Ground state of 28 particles with the Riesz repulsion 1/r² in a 3D harmonic trap

28 identical classical particles move in 3 dimensions, each with the energy U = ρ²/2 at distance ρ from the centre. Each of the 378 pairs adds v = 1/r², with r the straight-line distance. Enclose the lowest energy E₀ over all configurations.

Bounds are rounded outwards (lower ones down, upper ones up). Gaps come from the printed bounds.

The tangent in r² at r = 2.74 gives v ≥ 0.26639 − 0.017742r² (rounded outwards). As Σ_pairs r² ≤ 28 Σρ², each particle is left with U − 0.496776ρ² ≥ 0, and E₀ ≥ 100.6.

The best of 600 numerical descents (point group C3), with its particles grouped by ρ, and with distances and energies from the unrounded positions:
particles | ρ | nearest r | ΣU | Σv within
4 | 0.9 to 0.93 | 1.51 | 1.7121 | 2.6303
24 | 2.16 to 2.36 | 1.52 to 1.63 | 61.1534 | 40.3914
Pairs between rows add 19.8438. The total, verified and rounded up, gives E₀ ≤ 125.74.

Let K(x, x′) = Σ_m K_m(ρ, ρ′) P_m(cos γ), with Legendre polynomials of the angle γ at the centre. If each K_m is a positive semidefinite form in a few functions of ρ, then Σ_ij K, with i = j included, is a sum of squares. Subtracting it and sharing the one-body terms among the pairs gives E₀ ≥ 378 min [v − 2K(x, x′) + W(x) + W(x′)] with W = [U − K(x, x)]/27. With functions adapted to the trial configuration above, a semidefinite program picks K at sampled positions, and the minimum is then bounded rigorously on small cells, and far out by the growth of U. Its dual, the relaxed optimum, is a pair distribution that no configuration need have. The table gives its (uncertified) particle count and mean ρ in zones cut midway between the rows above. Gaps are relative to 28a|v′(a)| = 23.0, with a = 1.56 the median nearest distance.
functions for m = 0, 1, … | relaxed optimum | lower bound | gap | seconds
3 1 1 1 | 18.4 at 1.48, 9.6 at 2.52 | 110.7 | 65% | 6.8
4 2 2 1 1 1 | 1 at 0.61, 27 at 2.06 | 120.86 | 21% | 7.1
5 3 3 2 2 1 1 1 | 4.46 at 1.07, 23.54 at 2.23 | 124.86 | 3.8% | 9.5
6 4 4 3 3 2 2 2 1 1 | 4.04 at 0.94, 23.96 at 2.25 | 125.52 | 0.96% | 13
7 5 5 4 4 3 3 2 2 2 1 1 1 | 4 at 0.93, 24 at 2.25 | 125.57 | 0.74% | 9.9

A harmonic costs nothing on a thin shell where its own sum vanishes. On the trial's largest row, the unrounded angles give Σ_ij P_m(cos γ) = 0.004, 0.0005, 0.09, 0.3, 0.05, 0.78, 0.03, 54.44, 104.92, 18.81, 0.28, 11.21 for m = 1 to 12. Of the best kernel's gap of 0.17 (with shares from unrounded values), 14% is the trial's Σ_ij K, led by m = 6 (5%) and m = 4 (5%). Passing from sampled positions to whole cells loses 18%, and the rest is pairs above the minimum.

The number n of particles with ρ < 1.5625 is 4 in the trial and 4 in the best kernel's relaxed optimum. Once n is fixed, pairs with two, one or no particles there can have separate minima. For n = 4 a new kernel gives 6 × 0.33368 + 96 × 0.3315 + 276 × 0.33245 ≥ 125.58. One more kernel is made for n = 0 to 3 together and one for n = 5 to 28 together (28 s in all), and each n takes the best bound from any kernel, the earlier ones included:
n | E, at least
0 to 1 | 125.85
2 | 125.78
3 | 125.67
4 | 125.58
5 | 125.63
6 | 125.70
7 to 28 | 125.78
Bounds above 125.74 rule out all but n = 3 to 6 for a ground state. In all, 125.58 ≤ E₀ ≤ 125.74, a gap of 0.70% against the tangent's 109%.